A one-dimensional cluster A₂B₂ with contact forces

The real line holds two bosons A of mass 1 and two bosons B of mass 1. H = Σpᵢ²/2mᵢ + Σgᵢⱼδ(xᵢ − xⱼ) over six pairs (ħ = 1), where g(AA) = −4, g(AB) = −2 and g(BB) = 1. Is A₂B₂ stable, and where is the bottom E of its spectrum?

Decimal bounds, including those on the margin of stability, are rounded outwards (lower ones down, upper ones up). Percentages come from the printed bounds.

A pair of reduced mass μ has the cusp exp(−κ|x|), with κ = −μg: κ(AA) = 4 × 1/2 = 2, κ(AB) = 2 × 1/2 = 1 and κ(BB) = −1 × 1/2 = −1/2. So A₂ is bound at −½ × 2 × 4 = −4 and AB is bound at −½ × 1 × 2 = −1.

Hall–Post: the internal kinetic energy is the sum of the pairs' relative ones with weights (mᵢ + mⱼ)/4, and each weight divides that pair's energy. Dropping the BB repulsion leaves E ≥ −4/(1/2) − 4 × 1/(1/2) = −16.

Barta: E is at least the least Hψ/ψ of any positive ψ. The product ψ of the six cusps cancels every δ, and decays in each gap at the rate a = Σκ of the pairs spanning it. With vᵢ = −∂ᵢ ln ψ/mᵢ, the four orderings up to reflection have
ordering | a | v | Hψ/ψ = −Σ½mv² | probability
AABB | 4, 4, 3/2 | −4, 0, 5/2, 3/2 | −8 − 25/8 − 9/8 = −49/4 | 42/163
ABAB | 4, 7/2, 3/2 | −4, 1/2, 2, 3/2 | −8 − 1/8 − 2 − 9/8 = −45/4 | 48/163
ABBA | 4, 7/2, 4 | −4, 1/2, −1/2, 4 | −8 − 1/8 − 1/8 − 8 = −65/4 | 9/163
BAAB | 3/2, 7/2, 3/2 | −3/2, −2, 2, 3/2 | −9/8 − 2 − 2 − 9/8 = −25/4 | 64/163
The least value, in ABBA, proves E ≥ −65/4 = −16.2500. The probabilities go as 1/Πa, halved for ABBA and BAAB with no separate mirror image, and averaging gives E ≤ −6403/652 ≤ −9.8205.

The v need not be a gradient. Squaring ∂ᵢ + mᵢvᵢ proves E ≥ −max Σ½mv² whenever the separation speeds of two neighbours, before and after their exchange, add up to at least −2g: 8 for AA, 4 for AB and −2 for BB. The optimum rounds to this, with v reversed and negated in mirror images.
ordering | v | Σ½mv²
AABB | −3.76, 0.24, 2.26, 1.26 | 10.4452
ABAB | −3.66, −0.2, 1.78, 2.09 | 10.48605
ABBA | −3.19, 0.5, −0.5, 3.19 | 10.4261
BAAB | −2.54, −2, 2, 2.54 | 10.4516
In AABB, for instance, AA has 2 × 4 = 8, AB has 2.02 + 1.98 = 4 with ABAB and BB has 2 × (−1) = −2. Hence E ≥ −10.48605.

For an upper bound, let the rate in a gap depend freely on the two groups that it separates: a = 3.8 for A–AB₂, 2 for B–A₂B, 3.9 for A₂–B₂ and 3.8 for AB–AB.
ordering | probability | v | Σ½mv² | contacts Σga
AABB | 0.3057 | −3.8, −0.1, 1.9, 2 | 11.03 | −15.2 − 7.8 + 2 = −21
ABAB | 0.3137 | −3.8, 0, 1.8, 2 | 10.84 | −7.6 − 7.6 − 4 = −19.2
ABBA | 0.0826 | −3.8, 0, 0, 3.8 | 14.44 | −7.6 + 3.8 − 7.6 = −11.4
BAAB | 0.2980 | −2, −1.8, 1.8, 2 | 7.240 | −4 − 15.2 − 4 = −23.2
The unrounded entries give E ≤ −10.1760, and sums of 3, 8 and 24 such functions, with identical particles told apart and then symmetrized, give −10.2379, −10.2702 and −10.2797 (0.93 s).

Against E ≤ −10.2797, relative gaps are 56% for Hall–Post, 58% for Barta and 1.7% for the unrounded v, whose bound is −10.4577 (7 ms). Dropping the BB repulsion lowers that to −11.339. Uncertified, the optimum's multipliers (and the trial state) give probability 0.349 (0.323) to AABB, 0.318 (0.320) to ABAB and 0.229 (0.271) to BAAB, the trial state's three likeliest orderings, while ⟨δ⟩ is 2.35 (2.33) for AA, 1.53 (1.51) for AB and 0.72 (0.85) for BB.

The same bound on the fragments gives thresholds of at least −7.5327 for B + A₂B, −4 for A₂ + B₂, −2 for AB + AB and at least −1.8019 for A + AB₂. So A₂B₂ is stable, by at least 2.7470, or about 27% of |E|.